Building Bazley's bound for ¹A₁, ³B₂ and ³A₁ in He₃⁴⁺ (isosceles triangle with apex angle 75°, R = 1.25 bohr)

Two electrons move in the continuum around fixed nuclei: He(1) and He(3) are each a distance R from He(2), at an angle of 75°, where R = 1.25. In atomic units Ĥ = h₁ + h₂ + 1/r₁₂, with h = −∇²/2 − 2/r_He(1) − 2/r_He(2) − 2/r_He(3). Energies omit the nuclear repulsion, 2·4/1.25 + 4/1.522 ≈ 9.028. The point group is C2v, with He(1) at (0, 0.76, −0.33), He(2) at (0, 0, 0.66) and He(3) at (0, −0.76, −0.33). In each of the sectors ¹A₁ (totally symmetric), ³B₂ (transforming like y) and ³A₁, the levels are E₀ ≤ E₁ ≤ …, with each multiplet counted once. Which configurations carry the lower bound on E₀?

Bounds are rounded outwards (lower ones down, upper ones up). Gaps and percentages come from the printed numbers.

The states of h below −0.87 are counted by the eigenvalues above 1 of its Birman–Schwinger kernel. Expanding that in 1950 Sturmians, with a bound on the rest, shows that eigenvalue number 30 is at most 0.963, so there are only 29: 12×a₁ + 7×b₂ + 7×b₁ + 3×a₂. Gaussian orbitals |i⟩ approximate those, and 4×a₁ + 2×b₂ + a₂ + b₁ more, marked °, allow for correlation. Bounds on their residuals prove h ≥ Σ eᵢ|i⟩⟨i| − 0.87(1 − P), where P projects on all 37. These are the main ones used below, with their radius about the centre of charge, their mean inverse distance from each kind of centre (which shows where they sit) and their e:

orbital | √⟨r²⟩ | ⟨1/r_He(1)⟩ | ⟨1/r_He(2)⟩ | e
1a₁ | 0.874 | 1.19 | 1.51 | −5.739
1b₂ | 1.12 | 1.48 | 0.81 | −4.350
2a₁ | 1.11 | 1.04 | 1.62 | −4.073
1b₁ | 1.42 | 0.75 | 0.81 | −2.927
3a₁ | 1.9 | 0.64 | 0.72 | −2.393
4a₁ | 1.9 | 0.75 | 0.58 | −2.191
3b₂ | 2.5 | 0.57 | 0.46 | −1.809
6a₁ | 2.5 | 0.48 | 0.60 | −1.743
7a₁ | 3.6 | 0.38 | 0.41 | −1.297
7b₂ | 4.5 | 0.32 | 0.28 | −1.029
12a₁ | 4.5 | 0.29 | 0.34 | −1.004
13a₁° | 2.5 | 0.74 | 0.87 | −0.678
9b₂° | 2.5 | 1.06 | 0.66 | −0.252
16a₁° | 2.4 | 0.79 | 1.45 | −0.200

Without repulsion a configuration has its bare energy, the sum of its e. A state with an electron outside P is only known to lie above −5.739 − 0.87 = −6.609, a ceiling on every bound from these orbitals. Bazley's projection restores part of the repulsion: by Cauchy–Schwarz, 1/r₁₂ is at least the operator that is (Q r₁₂ Q)⁻¹ on a set Q of configurations and 0 elsewhere, so that replacement lowers every level. A bound is set either by an eigenvalue of the matrix inside Q or by something left outside. Q starts from the lowest configuration. Each later step adds the lowest one outside if that holds the bound down, and otherwise the one that gains most at that step. The first few give a certificate: with their bare energies D on a diagonal and a rounded matrix M ≥ Q r₁₂ Q, completing squares in D + M⁻¹ − x leaves as many negative ones as there are eigenvalues below x. That is done with the exact M⁻¹ and shown rounded, without terms under 0.0005, and rounding M and x can leave it a little below the table's row for the same configurations. The conclusions use each table's last row, and not these short certificates.

¹A₁ has 16·17/2 (a₁⊗a₁) + 9·10/2 (b₂⊗b₂) + 8·9/2 (b₁⊗b₁) + 4·5/2 (a₂⊗a₂) = 227 configurations. From above, 256 correlated Gaussians give −10.4118, which leaves 1.0662 to recover from bare (1a₁)².

added to Q | its bare energy | bound set by | E₀ ≥ | recovered
(1a₁)² | −5.739 − 5.739 = −11.478 | Q's matrix | −10.590 | 83.3%
1a₁ 3a₁ | −5.739 − 2.393 = −8.132 | Q's matrix | −10.565 | 85.6%
(1b₂)² | −4.350 − 4.350 = −8.700 | Q's matrix | −10.546 | 87.4%
(2a₁)² | −4.073 − 4.073 = −8.146 | Q's matrix | −10.524 | 89.5%
1a₁ 13a₁° | −5.739 − 0.678 = −6.417 | Q's matrix | −10.517 | 90.1%
1a₁ 7a₁ | −5.739 − 1.297 = −7.036 | Q's matrix | −10.505 | 91.3%
(1b₁)² | −2.927 − 2.927 = −5.854 | Q's matrix | −10.502 | 91.5%
all 227 |  | Q's matrix | −10.460 | 95.5%

For the first three, with x = −10.547:

rows of M | rows of M⁻¹, to four decimals | diagonal of D + M⁻¹ − x
1.126  −0.267  −0.230 | 0.9443  0.1167  0.1398 | 0.0133
−0.267  1.925  0.196 | 0.1167  0.5415  −0.0570 | 2.9565
−0.230  0.196  1.390 | 0.1398  −0.0570  0.7506 | 2.5976

The quadratic form is about 2.956(v₂ + 0.039v₁ − 0.019v₃)² + 2.596(v₃ + 0.055v₁)² + 0.0010v₁². Outside Q nothing is below 1a₁ 2a₁ at −9.812, so E₀ ≥ −10.547, against the table's −10.546.

³B₂ has 16·9 (a₁⊗b₂) + 8·4 (b₁⊗a₂) = 176 configurations. From above, 256 correlated Gaussians give −9.3747, which leaves 0.7143 to recover from bare 1a₁ 1b₂.

added to Q | its bare energy | bound set by | E₀ ≥ | recovered
1a₁ 1b₂ | −5.739 − 4.350 = −10.089 | Q's matrix | −9.446 | 90.0%
1b₂ 3a₁ | −4.350 − 2.393 = −6.743 | Q's matrix | −9.430 | 92.3%
1a₁ 3b₂ | −5.739 − 1.809 = −7.548 | Q's matrix | −9.426 | 92.8%
1b₂ 13a₁° | −4.350 − 0.678 = −5.028 | Q's matrix | −9.421 | 93.5%
1b₂ 7a₁ | −4.350 − 1.297 = −5.647 | Q's matrix | −9.414 | 94.5%
1a₁ 9b₂° | −5.739 − 0.252 = −5.991 | Q's matrix | −9.411 | 94.9%
1a₁ 7b₂ | −5.739 − 1.029 = −6.768 | Q's matrix | −9.408 | 95.3%
all 176 |  | Q's matrix | −9.389 | 98.0%

For the first three, with x = −9.427:

rows of M | rows of M⁻¹, to four decimals | diagonal of D + M⁻¹ − x
1.555  −0.308  0.206 | 0.6668  0.0885  −0.0465 | 0.0048
−0.308  2.203  −0.222 | 0.0885  0.4697  0.0340 | 3.1537
0.206  −0.222  2.533 | −0.0465  0.0340  0.4015 | 2.2805

The quadratic form is about 3.154(v₂ + 0.028v₁ + 0.011v₃)² + 2.280(v₃ − 0.021v₁)² + 0.0013v₁². Outside Q nothing is below 1b₂ 2a₁ at −8.423, so E₀ ≥ −9.427, against the table's −9.426.

³A₁ has 16·15/2 (a₁⊗a₁) + 9·8/2 (b₂⊗b₂) + 8·7/2 (b₁⊗b₁) + 4·3/2 (a₂⊗a₂) = 190 configurations. From above, 256 correlated Gaussians give −9.0678, which leaves 0.7442 to recover from bare 1a₁ 2a₁.

added to Q | its bare energy | bound set by | E₀ ≥ | recovered
1a₁ 2a₁ | −5.739 − 4.073 = −9.812 | Q's matrix | −9.144 | 89.8%
2a₁ 3a₁ | −4.073 − 2.393 = −6.466 | Q's matrix | −9.135 | 91.0%
1a₁ 6a₁ | −5.739 − 1.743 = −7.482 | Q's matrix | −9.130 | 91.6%
1a₁ 16a₁° | −5.739 − 0.200 = −5.939 | Q's matrix | −9.126 | 92.2%
2a₁ 4a₁ | −4.073 − 2.191 = −6.264 | Q's matrix | −9.122 | 92.7%
1a₁ 12a₁ | −5.739 − 1.004 = −6.743 | Q's matrix | −9.119 | 93.1%
2a₁ 13a₁° | −4.073 − 0.678 = −4.751 | Q's matrix | −9.116 | 93.5%
all 190 |  | Q's matrix | −9.084 | 97.8%

For the first three, with x = −9.132:

rows of M | rows of M⁻¹, to four decimals | diagonal of D + M⁻¹ − x
1.498  −0.222  −0.196 | 0.6842  0.0690  0.0489 | 0.0042
−0.222  2.082  0.169 | 0.0690  0.4899  −0.0277 | 3.1559
−0.196  0.169  2.504 | 0.0489  −0.0277  0.4051 | 2.0551

The quadratic form is about 3.156(v₂ + 0.022v₁ − 0.009v₃)² + 2.055(v₃ + 0.024v₁)² + 0.0015v₁². Outside Q nothing is below 1a₁ 3a₁ at −8.132, so E₀ ≥ −9.132, against the table's −9.130.

Taking out of the full Q every configuration with an orbital of one symmetry lowers the bounds by:

orbitals | ¹A₁ | ³B₂ | ³A₁
a₁ | 1.018 (to bare (1a₁)²) | 0.700 (to bare 1a₁ 1b₂) | 0.728 (to bare 1a₁ 2a₁)
b₂ | 0.035 | 0.700 (to bare 1a₁ 1b₂) | 0.009
b₁ | 0.007 | 0.002 | 0.002
a₂ | 0.001 | 0.002 | under 0.001

The full bounds took 22 s. In the vector that attains each (uncertified), the slack comes from the projected repulsion and from replacing h by e. Those two parts reach from the unrounded bound up to that vector's own true energy, and so need not add up to the gap to the Gaussians' upper bound. That gap is also given relative to the ionization energy (the ion's ground energy, from a separate trial function, less this level's upper bound: −5.737 + 10.411 = 4.674 for ¹A₁, −5.737 + 9.374 = 3.637 for ³B₂, −5.737 + 9.067 = 3.330 for ³A₁).

sector | leading weights | true − projected repulsion | ⟨h₁ + h₂⟩ − bare | gap
¹A₁ | (1a₁)² 0.983, (1b₂)² 0.0054, 1a₁ 3a₁ 0.0037 | 1.0146 − 0.9646 = 0.0500 | 0.0054 | 0.0482 (1.0%)
³B₂ | 1a₁ 1b₂ 0.995, 1b₂ 3a₁ 0.0014, 1a₁ 3b₂ 0.00096 | 0.6946 − 0.6862 = 0.0084 | 0.0065 | 0.0143 (0.39%)
³A₁ | 1a₁ 2a₁ 0.995, 1a₁ 6a₁ 0.0011, 2a₁ 3a₁ 0.00084 | 0.7236 − 0.7129 = 0.0107 | 0.0063 | 0.0162 (0.49%)